Zero-point energy of BrZnI with the exact kinetic energy

In BrZnI, let ρ₁ and ρ₂ be the vectors from the central Zn to Br and I, in units of 2.25 and 2.429 Å, and θ the angle between them. Put uᵢ = 1/|ρᵢ|, zᵢ = 1 − uᵢ and d = cos θ + 1. With the commonest isotopes and the centre of mass removed, in cm⁻¹,

H = −0.04219∇₁² − 0.02251∇₂² − (0.2282∇₁ + 0.2114∇₂)² + V₁ + V₂ + (0.04219u₁² + 0.02251u₂²)(161000d − 39000d²) + W,
V₁ = 257000z₁² − 291000z₁³ + 8000000z₁⁶,
V₂ = 255000z₂² − 319000z₂³ + 10000000z₂⁶,
W = 2200z₁z₂.

The potential was fitted to B3LYP/def2-TZVPP gradients near equilibrium, except for the sixth powers, which were added to keep each Vᵢ above most of its quadratic term. The bend had its last coefficient reduced in size, to leave it one minimum. The rounded numbers define H. Bound the lowest of its levels E₀ ≤ E₁ ≤ … with zero angular momentum. All claims are about this model, not about experiment.

Bounds, including any figure marked "at least", are rounded outwards (lower ones down, upper ones up), and the coefficients of inequalities in the safe direction. Gaps and percentages come from the printed bounds.

Three steps lead to a solvable operator below H. The term with the sum of gradients is the central Zn atom's kinetic energy, which is nonnegative and is dropped. By Sturm's theorem V₁ ≥ 211000z₁² and V₂ ≥ 207000z₂². And completing squares, 2200z₁z₂ ≥ −945z₁² − 1290z₂².

At zero angular momentum ψ depends only on the lengths ρᵢ and on c = cos θ, and on ρ₁ρ₂ψ each −∇ᵢ² acts as −∂²/∂ρᵢ² + uᵢ²L², with L² = −∂_c(1 − c²)∂_c. What is left therefore separates, since both bonds see the same angular operator L² + 161000d − 39000d². Its lowest levels λ are at least 566.7, 1699.15 and 2829.13, as found in Legendre polynomials with the potential among high degrees replaced by its minimum.

Each bond is then a Kratzer problem k(−∂²/∂ρ² + λu²) + Dz², with levels D(1 − g/n²) for g = D/k and n = v + ½ + √(g + λ + ¼), v = 0, 1, …. For Zn–Br, k = 0.04219 and D = 211000 − 945 = 210055, so g ≈ 4978790 and the lowest has n − √g ≈ 0.627040 and an energy of at least 118. For Zn–I, k = 0.02251 and D = 207000 − 1290 = 205710, so g ≈ 9138610 and the lowest has n − √g ≈ 0.593771 and an energy of at least 80.78. Adding the two bonds' energies at the same λ, for quanta (v₁, v₂, angular), gives E₀ ≥ 198.78 from (0, 0, 0), E₁ ≥ 271.98 from (0, 0, 1), E₂ ≥ 334.73 from (0, 1, 0) and E₃ ≥ 344.99 from (0, 0, 2) (400 ms).

That bound on E₀ is 145 under the best upper bound below, or 42% of E₀. In the best trial state below (uncertified), the central atom's kinetic energy accounts for 95 of it, the lowered stretching curves for 25 and the cross terms for 0.4; the other 24.6 is gained by relaxing the state.

Temple's inequality needs a bound on E₁ above E₀ ≈ 344.2, and 271.98 is below it. Call the separable operator H₀. The levels of H₀ + t(H − H₀) rise with t, so a lower bound at one t holds at all larger t, and for H. If at some t a level's Ritz value is under the known bound on the next, Lehmann's method bounds that level and all lower ones from below. Starting from the separable state (0, 1, 1), with 520 functions (26 s):

t | known | Ritz value of the level beneath, at this t | new bounds
0.04 | E₅ ≥ 407.91 | 400.4 | E₄ ≥ 400.3
0.12 | E₄ ≥ 400.3 | 391.3 | E₃ ≥ 391.2
0.18 | E₃ ≥ 391.2 | 384.8 | E₂ ≥ 384.7
0.42 | E₂ ≥ 384.7 | 378.0 | E₁ ≥ 377.9

Now take ρ₁^1652.2 exp(−1651ρ₁) ρ₂^1949.1 exp(−1948ρ₂) (1 − cos θ)^284 times a polynomial in ρ₁, ρ₂ and cos θ. All integrals are rational multiples of its norm (3.4 s). The Ritz energy ε is an upper bound, and with E₁ ≥ 377.9 and the variance σ², Temple's lower bound is ε − σ²/(377.9 − ε), provided that the denominator is positive.

degree | functions | ε | σ² | Temple's bound | gap/E₀
0 | 1 | 359.3 | 7566 | below 0 | –
2 | 10 | 345.2 | 838.9 | 319.5 | 7.5%
4 | 35 | 344.3 | 76.12 | 341.9 | 0.70%
6 | 84 | 344.16 | 6.330 | 343.97 | 0.055%
8 | 165 | 344.156 | 0.5217 | 344.140 | 0.0046%
10 | 286 | 344.1553 | 0.04359 | 344.1539 | 0.00041%

So 344.1539 ≤ E₀ ≤ 344.1553 for BrZnI. The harmonic frequencies of this H are 365.465, 177.369, 73.307 and 73.307, and half their sum, 344.724, is too high by at least 0.56. The best state has ⟨z₁⟩ = 0.00124, ⟨z₂⟩ = 0.00104 and ⟨d⟩ = 0.0035, uncertified.

Gaps and ratios use the printed bounds unless stated. Intermediate decimals and uncertified values are each rounded from full precision, but the half sum and the gain from relaxing use the printed ones. The final lower bound is the row of degree 10.